Contact forces on a line: energy bounds for AABB and AAABB with masses 1 : 1

Particles on a continuous line, at zero total momentum, have H = Σpᵢ²/2mᵢ − Σgᵢⱼ δ(xᵢ − xⱼ), with ħ = 1, masses m_A = 1 and m_B = 1, and couplings g_AA = 3, g_AB = 2 and g_BB = 0. Like particles are bosons. Bound the bottom E of the spectrum of AABB and AAABB, and test its stability.

Bounds given as decimals are rounded outwards (lower ones down, upper ones up), and decimal values of ε down. Percentages come from the printed numbers.

Pairs. If the kinetic energy is shared out as Σaᵢⱼpᵢⱼ², with pᵢⱼ conjugate to xᵢ − xⱼ, each attractive pair contributes at least −g²/4a. With μ the reduced mass, the naive a = 1/[2μ(N − 1)], for N particles, drops the pairs' overall motion, and Hall and Post's a = (mᵢ + mⱼ)/(2μΣm) does not. Their optimized version also mixes spectators' momenta into each pᵢⱼ (particles are numbered alphabetically). Percentages are gaps to the best upper bound, relative to its size.
For AABB, the attractive pairs AA and AB get a = (1/3, 1/3) and E ≥ −27/4 + 4 × (−3) = −75/4 (106%), or a = (1/2, 1/2) and E ≥ −9/2 + 4 × (−2) = −25/2 (37%). With p₁₂ = (p₁ − p₂)/2 and p₁₃ = (p₁ − p₃)/2 + (12/91)p₂ + (16/91)p₄, the shares can be a = (0.70346, 0.54703), rounded down, and E ≥ −10.511 (16%).
For AAABB, the attractive pairs AA and AB get a = (1/4, 1/4) and E ≥ 3 × (−9) + 6 × (−4) = −51 (120%), or a = (2/5, 2/5) and E ≥ 3 × (−45/8) + 6 × (−5/2) = −255/8 (37%). With p₁₂ = (p₁ − p₂)/2 and p₁₄ = (p₁ − p₄)/2 + (19/158)(p₂ + p₃) + (12/79)p₅, the shares can be a = (0.51591, 0.39202), rounded down, and E ≥ −28.39 (22%).

Orderings. Cut space into the orderings of the particles, and split each contact's g into shares y and y′ for the two orderings that meet there. In one ordering, give the particles numbers u that step up by y from left to right. Completing the squares |∂ᵢΨ + 2mᵢuᵢΨ|², with Σmu shifted to 0, absorbs those shares and leaves the energy ε = −2[Σmu² − (Σmu)²/Σm], so E ≥ min ε. One choice is y = g/2. Another is Barta's, 2mᵢuᵢ = −∂ᵢ ln ψ for ψ = exp(−Σκᵢⱼ|xᵢ − xⱼ|) with κ = μg, and then ε is ψ's local energy. Mirror images are counted together.
For AABB, κ = 3/2 (AA), 1 (AB) and 0 (BB).
ordering | ε for y = g/2 | 2mu from ψ | its ε
AABB | −67/8 | −7/2, −1/2, 2, 2 | −41/4
ABAB | −10 | −7/2, 0, 3/2, 2 | −37/4
ABBA | −4 | −7/2, 0, 0, 7/2 | −49/4
BAAB | −29/2 | −2, −3/2, 3/2, 2 | −25/4
Halving is limited by BAAB, where u = (0, 1, 5/2, 7/2) and E ≥ −2[39/2 − 7²/4] = −29/2 (59%). Barta's choice is limited by ABBA, and gives E ≥ −49/4 (35%).
For AAABB, κ = 3/2 (AA), 1 (AB) and 0 (BB).
ordering | ε for y = g/2 | 2mu from ψ | its ε
AAABB | −24 | −5, −2, 1, 3, 3 | −24
AABAB | −122/5 | −5, −2, 1, 3, 3 | −24
AABBA | −14 | −5, −2, 1, 1, 5 | −28
ABAAB | −133/5 | −5, −1, 0, 3, 3 | −22
ABABA | −20 | −5, −1, 0, 1, 5 | −26
BAAAB | −34 | −3, −3, 0, 3, 3 | −18
Halving is limited by BAAAB, where u = (0, 1, 5/2, 4, 5) and E ≥ −2[193/4 − (25/2)²/5] = −34 (47%). Barta's choice is limited by AABBA, and gives E ≥ −28 (21%).

Best shares. Maximizing min ε, with y + y′ ≥ g at each contact, is a convex problem, whose solution is rounded here. The last column compares its multipliers with the orderings' probabilities in the best one-term trial state, each rounded so that they add up to 1. For AABB:
ordering | y | ε | probability
AABB | 1.5, 1.109, 0 | −9.162 | 0.331 / 0.314
ABAB | 1.436, 0.891, 0.487 | −9.163 | 0.332 / 0.330
ABBA | 1.513, 0, 1.513 | −9.157 | 0.129 / 0.112
BAAB | 0.564, 1.5, 0.564 | −9.157 | 0.208 / 0.244
So E ≥ −9.163, and with six decimals in y, E ≥ −9.161 (0.77%, 0.06 s).
For AAABB:
ordering | y | ε | probability
AAABB | 1.5, 1.5, 0.94, 0 | −23.29 | 0.211 / 0.203
AABAB | 1.5, 1.26, 1.06, 0.29 | −23.27 | 0.203 / 0.199
AABBA | 1.5, 1.35, 0, 1.71 | −23.26 | 0.153 / 0.141
ABAAB | 1.61, 0.74, 1.5, 0.33 | −23.32 | 0.215 / 0.222
ABABA | 1.67, 0.65, 0.65, 1.67 | −23.22 | 0.082 / 0.078
BAAAB | 0.39, 1.5, 1.5, 0.39 | −23.29 | 0.136 / 0.157
So E ≥ −23.32, and with six decimals in y, E ≥ −23.280 (0.34%, 0.03 s).

Upper bounds. The state exp(−Σ c × gap between neighbours) is continuous if each rate c depends only on the two groups that the gap separates, and an ordering then has weight Π1/c, as does its mirror image.
For AABB, ψ has c = 7/2 (A|ABB), 2 (B|AAB), 4 (AA|BB) and 7/2 (AB|AB), and the weighted mean of its ε gives E ≤ −609/68. Rates (3.4, 2.3, 3.9, 3.7) give −9.056, and a sum of six such terms gives −9.091 (1.3 s).
For AAABB, ψ has c = 5 (A|AABB), 3 (B|AAAB), 7 (AA|ABB), 6 (AB|AAB) and 6 (BB|AAA), and the weighted mean of its ε gives E ≤ −23.00. Rates (4.8, 3.4, 6.9, 6.2, 6.1) give −23.155, and a sum of six such terms gives −23.200 (2.6 s).

Result. The same method bounds the fragments, whose energies are the break-up thresholds. For AABB, −9.161 ≤ E ≤ −9.091. The thresholds obey E(AAB) ≥ −5.547, E(BB) + E(AA) ≥ −2.250, E(ABB) ≥ −2.144 and E(AB) + E(AB) ≥ −2.000, so AABB is stable by at least 3.5. For AAABB, −23.280 ≤ E ≤ −23.200. The thresholds obey E(AAAB) ≥ −15.888, E(AABB) ≥ −9.161, E(AAA) + E(BB) ≥ −9.000 and E(AAB) + E(AB) ≥ −6.547, and the rest are no lower than the last, so AAABB is stable by at least 7.3.